Order of two Bloch levels at Γ in a centred rectangular lattice with plane group c2mm

A particle in the infinite continuum has H = −∇² + V, with

V = −1.5 C₁ − 0.6 C₂
C₁ = cos x cos y
C₂ = cos x cos 3y

The coordinates are the phases bᵢ·r of the conventional cell's reciprocal basis, so ∇² = ∂x² + 0.75∂y², with energies in units of ħ²b₁²/2m. Reciprocal vectors G = (h, j) have integer entries with h + j even, and |G|² = h² + 0.75j².

At Bloch vector k = (0, 0), sector A is even under (x, y) → (−x, −y), and odd under (x, −y). Sector B is even under (x, −y), and odd under (−x, y). Bound their lowest levels, E_A and E_B, and Δ = E_B − E_A.

Bounds are rounded outwards (lower ones down, upper ones up). Percentages, and bounds on Δ for this V, come from the printed numbers.

Term by term, V ≥ v = −(1.5×1 + 0.6×1) = −2.1.

Sector A has symmetrized waves of kinetic energy 1.75, 7, 7.75, …, of which eight are needed.

function | kinetic energy t | mean square
f₁ = sin x sin y | 1.75 | 1/4
f₂ = sin 2x sin 2y | 7 | 1/4
f₃ = sin x sin 3y | 7.75 | 1/4
f₄ = sin 3x sin y | 9.75 | 1/4
f₅ = sin 3x sin 3y | 15.75 | 1/4
f₆ = sin 2x sin 4y | 16 | 1/4
f₇ = sin x sin 5y | 19.75 | 1/4
f₈ = sin 3x sin 5y | 27.75 | 1/4

C₁f₁ = (1/4) f₂
C₂f₁ = −(1/4) f₂ + (1/4) f₆
Vf₁ = −0.225 f₂ − 0.15 f₆
C₁f₂ = (1/4) f₁ + (1/4) f₃ + (1/4) f₄ + (1/4) f₅
C₂f₂ = −(1/4) f₁ − (1/4) f₄ + (1/4) f₇ + (1/4) f₈
Vf₂ = −0.225 f₁ − 0.375 f₃ − 0.225 f₄ − 0.375 f₅ − 0.15 f₇ − 0.15 f₈

So f₁ has energy θ = 1.75, and squared couplings (after normalization) w₂ = 0.225² = 0.050625 and w₆ = 0.15² = 0.0225. Orthogonal to f₁ and f₂, H ≥ t + v ≥ 7.75 − 2.1 = 5.65. So E = 1.7384 is a lower bound if the Schur complement of H − E on f₁ and f₂ is nonnegative. Each other function lowers that by at most the product of its couplings over t + v − E, which leaves 1/4 × [[a, b], [b, c]], with
a = 0.0116 − 0.0225/12.1616 ≥ 0.00974
c = 5.2616 − 0.140625/3.9116 − 0.050625/5.9116 − 0.140625/11.9116 − 0.0225/15.9116 − 0.0225/23.9116 ≥ 5.20292
b = −0.225
As a > 0 and ac ≥ b², E_A ≥ 1.7384. From above, f₁ + u f₂ has energy (1.75 − 0.45 u + 7 u²)/(1 + u²), and u = 0.043 gives E_A ≤ 1.7404.

Sector B starts at t = 1.75, 4, 7, …, of which seven are needed.

function | t | mean square
g₁ = sin x cos y | 1.75 | 1/4
g₂ = sin 2x | 4 | 1/2
g₃ = sin 2x cos 2y | 7 | 1/4
g₄ = sin x cos 3y | 7.75 | 1/4
g₅ = sin 3x cos y | 9.75 | 1/4
g₆ = sin 3x cos 3y | 15.75 | 1/4
g₇ = sin 2x cos 4y | 16 | 1/4

C₁g₁ = (1/4) g₂ + (1/4) g₃
C₂g₁ = (1/4) g₃ + (1/4) g₇
Vg₁ = −0.375 g₂ − 0.525 g₃ − 0.15 g₇
C₁g₂ = (1/2) g₁ + (1/2) g₅
C₂g₂ = (1/2) g₄ + (1/2) g₆
Vg₂ = −0.75 g₁ − 0.3 g₄ − 0.75 g₅ − 0.3 g₆

Here θ = 1.75, and w₂ = 0.375²×2 = 0.28125, w₃ = 0.525² = 0.275625 and w₇ = 0.15² = 0.0225. Keeping g₁ and g₂, with E = 1.548 below 7 − 2.1:
a = 0.202 − 0.275625/3.352 − 0.0225/12.352 ≥ 0.1179
c = 4.904 − 0.09/4.102 − 0.5625/6.102 − 0.09/12.102 ≥ 4.7824
b = −0.75
As a > 0 and ac ≥ b², E_B ≥ 1.548. From above, g₁ + u g₂ has energy (1.75 − 1.5 u + 8 u²)/(1 + 2 u²), and u = 0.16 gives E_B ≤ 1.632.

So far −0.1924 ≤ Δ ≤ −0.1064, which already puts B lower. Now let P project on a sector's n functions of least kinetic energy, listed above or not. Ritz's upper bound ignores the rest. Schur's lower bound keeps the couplings to them, but lowers V to −2.1 among them. Aronszajn's lowers W = V + 2.1 ≥ 0 to WP(PWP)⁻¹PW, and also bounds the second level, which Temple's inequality needs.

sector | n | Ritz (upper) | Schur | Aronszajn | Temple | (upper − best lower)/splitting | time
A | 1 | 1.750 | 1.732 | 1.732 | 1.727 | 11% | 3 ms
A | 3 | 1.7404 | 1.7384 | 1.7384 | 1.7357 | 1.2% | 2 ms
A | 7 | 1.738689 | 1.738676 | 1.738676 | 1.738644 | 0.0080% | 3 ms
A | 16 | 1.73867800 | 1.73867792 | 1.73867792 | 1.73867746 | 4.9×10⁻⁵% | 3 ms
B | 1 | 1.75 | 1.24 | 1.31 | 0.82 | 271% | 3 ms
B | 3 | 1.5828 | 1.5742 | 1.5748 | 1.5577 | 4.9% | 3 ms
B | 8 | 1.576190 | 1.576140 | 1.576141 | 1.575820 | 0.030% | 3 ms
B | 18 | 1.57614545 | 1.57614533 | 1.57614533 | 1.57614362 | 7.4×10⁻⁵% | 3 ms

Hence −0.16253267 ≤ Δ ≤ −0.16253247, and B is lower. Among all the levels at this k (uncertified), E_A is band 5 and E_B is band 3.

First-order perturbation theory gives Δ = 0, missing the splitting. Second order gives 1.75 − 0.050625/5.25 − 0.0225/14.25 ≈ 1.738778 for A, which is provably too high, by about 0.062% of |Δ|. For B it gives 1.75 − 0.28125/2.25 − 0.275625/5.25 − 0.0225/14.25 ≈ 1.570921, which is provably too low, by about 3.2% of |Δ|.

With λV in place of V, the two unrounded second-order sums predict Δ ≈ −0.16786 λ².

λ | predicted | certified Δ
−1 | −0.168 | [−0.163, −0.162]
0.25 | −0.0105 | [−0.0105, −0.0104]
0.5 | −0.0420 | [−0.0417, −0.0416]
1 | −0.168 | [−0.163, −0.162]
2 | −0.671 | [−0.603, −0.602]
4 | −2.69 | [−2.01, −2.00]